Building the Kantorovich potential of four electrons on 11 sites of a square lattice

A finite lattice model has four electrons, at most two per site. The sites are A (0,0), B (1,0), C (2,0), D (1,1), E (2,1), F (1,2), G (2,2), H (3,2), J (0,3), K (2,3), L (1,4):

  A B C
    D E
    F G H
  J   K
    L

The Coulomb pair energy 36/r is rounded to w = 36, 25, 18, 16, 13, 12, 11, 10, 9, 9 at squared distances r² = 1, 2, 4, 5, 8, 9, 10, 13, 16, 17. A pair on one site has w = 70. The mean occupations are ρ = A 0.15, B 0.15, C 0.15, D 0.55, E 0.55, F 0.55, G 0.55, H 0.6, J 0.15, K 0.15, L 0.45. A plan is a mixture of configurations (lists of occupied sites) with these means, and V is the least mean repulsion of any plan. No quantum state with these occupations has less.

The pair energies are
   A  B  C  D  E  F  G  H  J  K  L
A 70 36 18 25 16 16 13 10 12 10  9
B    70 36 36 25 18 16 13 11 11  9
C       70 25 36 16 18 16 10 12  9
D          70 36 36 25 16 16 16 12
E             70 25 36 25 13 18 11
F                70 36 18 25 25 18
G                   70 36 16 36 16
H                      70 11 25 13
J                         70 18 25
K                            70 25
L                               70

Given any potential u on the sites, call a configuration's repulsion minus its sum of u its net energy. If c is the lowest of the 880 net energies, averaging gives V ≥ c + Σ u_i ρ_i. Start from the potential of ρ less the one unit of charge nearest the site (its own first), rounded: u = A 38, B 48, C 48, D 70, E 73, F 71, G 81, H 55, J 43, K 59, L 39. The lowest is CDGL, with c = 105 − 48 − 70 − 81 − 39 = −133, so V ≥ −133 + 248.2 = 115.2.

If every lowest configuration has at most k electrons in a set S, but ρ(S) > k, raising u on S by δ gains δ(ρ(S) − k), until a fuller configuration ties. Each step scans many sets for an S with a large gain. It lists the configurations that are lowest, then one that ties with them soonest and its present net energy.
1. S = BDEFGH has ρ = 2.95 but gets 2 from CDGL. BEFK has 3 there, at 122 − 48 − 73 − 71 − 59 = −129, so δ = 4. Now u = (38, 52, 48, 74, 77, 75, 85, 59, 43, 59, 39), c = −141, V ≥ 119.
2. S = DF has ρ = 1.1 but gets 1 from BEFK, CDGL, DGHJ. DFHL has 2 there, at 113 − 74 − 75 − 59 − 39 = −134, so δ = 7. Now u = (38, 52, 48, 81, 77, 82, 85, 59, 43, 59, 39), c = −148, V ≥ 119.7.
3. S = ADEFG has ρ = 2.35 but gets 2 from BEFK, CDGL, DFHL, DGHJ. AEFH has 3 there, at 110 − 38 − 77 − 82 − 59 = −146, so δ = 2. Now u = (40, 52, 48, 83, 79, 84, 87, 59, 43, 59, 39), c = −152, V ≥ 120.4.
4. S = CDEFGHK has ρ = 3.1 but gets 3 from AEFH, AEFK, BEFK, CDGL, DEGL, DFHL, DGHJ. DEFH has 4 there, at 156 − 83 − 79 − 84 − 59 = −149, so δ = 3. Now u = (40, 52, 51, 86, 82, 87, 90, 62, 43, 62, 39), c = −161, V ≥ 120.7.
5. S = FG has ρ = 1.1 but gets 1 from AEFH, AEFK, BEFK, CDGL, DEFH, DEFK, DEGL, DFHK, DFHL, DGHJ. DFGL has 2 there, at 143 − 86 − 87 − 90 − 39 = −159, so δ = 2. Now u = (40, 52, 51, 86, 82, 89, 92, 62, 43, 62, 39), c = −163, V ≥ 120.9.
6. S = BCEFGHJL has ρ = 3.15 but gets at most 3 from AEFH, AEFK, BEFK, CDGL, DEFH, DEFK, DEGL, DFGL, DFHK, DFHL, DGHJ. EFHL has 4 there, at 110 − 82 − 89 − 62 − 39 = −162, so δ = 1. Now u = (40, 53, 52, 86, 83, 90, 93, 63, 44, 62, 40), c = −166, V ≥ 121.05.
7. S = ABGHKL has ρ = 2.05 but gets at most 2 from AEFH, BEFK, CDGL, DEFH, DEGL, DFGL, DFHL, DGHJ, EFHL. DGHL has 3 there, at 118 − 86 − 93 − 63 − 40 = −164, so δ = 2. Now u = (42, 55, 52, 86, 83, 90, 95, 65, 44, 64, 42), c = −170, V ≥ 121.15.
8. S = BCDEFGH has ρ = 3.1 but gets 3 from AEFH, BEFK, CDGL, DEGL, DFGL, DFHL, DGHJ, DGHL, EFHL. BEFH has 4 there, at 124 − 55 − 83 − 90 − 65 = −169, so δ = 1. Now u = (42, 56, 53, 87, 84, 91, 96, 66, 44, 64, 42), c = −173, V ≥ 121.25.

The lowest configurations can now be mixed into ρ, and such a plan attains the bound:
probability | configuration | repulsion | sum of u
0.15 | AEFH | 16 + 16 + 10 + 25 + 25 + 18 = 110 | 283
0.15 | BEFK | 25 + 18 + 11 + 25 + 18 + 25 = 122 | 295
0.15 | CDGL | 25 + 18 + 9 + 25 + 12 + 16 = 105 | 278
0.15 | DGHJ | 25 + 16 + 16 + 36 + 16 + 11 = 120 | 293
0.15 | EFHL | 25 + 25 + 11 + 18 + 18 + 13 = 110 | 283
0.1 | DEGL | 36 + 25 + 12 + 36 + 11 + 16 = 136 | 309
0.1 | DFGH | 36 + 25 + 16 + 36 + 18 + 36 = 167 | 340
0.05 | DGHL | 25 + 16 + 12 + 36 + 16 + 13 = 118 | 291
Hence V = 0.15·110 + 0.15·122 + 0.15·105 + 0.15·120 + 0.15·110 + 0.1·136 + 0.1·167 + 0.05·118 = 121.25, which is 103.3 below the mean field, ½Σ_ij w_ij ρ_i ρ_j ≈ 224.55. Relative to that 103.3, the gap was 5.9% initially, 1.5% after step 2, 0.53% after step 4, 0.19% after step 6 and 0.097% after step 7.

Since c doesn't depend on ρ, the same u is a tangent bound for every other density:
charge moved | tangent bound | exact | an optimal plan
0.05 from C to J | 121.25 − 0.05·9 = 120.8 | 120.8 | 0.2 DGHJ + 0.15 AEFH + 0.15 BEFK + 0.15 EFHL + 0.1 CDGL + 0.1 DEGL + 0.05 DFGH + 0.05 DFGL + 0.05 DGHL
0.1 from A to K | 121.25 + 0.1·22 = 123.45 | 123.85 | 0.15 BEFK + 0.15 CDGL + 0.15 DGHJ + 0.15 EFHL + 0.1 DEGL + 0.1 DFGH + 0.1 EFHK + 0.05 AEFH + 0.05 DGHL
0.15 from B to H | 121.25 + 0.15·10 = 122.75 | 123.35 | 0.15 AEFH + 0.15 CDGL + 0.15 DGHJ + 0.15 EFHK + 0.15 EFHL + 0.1 DEGL + 0.1 DFGH + 0.05 DGHL
0.3 from D to G | 121.25 + 0.3·9 = 123.95 | 127.85 | 0.15 CFGH + 0.15 DGHJ + 0.15 EFGL + 0.15 EFHK + 0.1 AEGL + 0.1 BEGL + 0.1 DGHL + 0.05 AEFG + 0.05 BFGH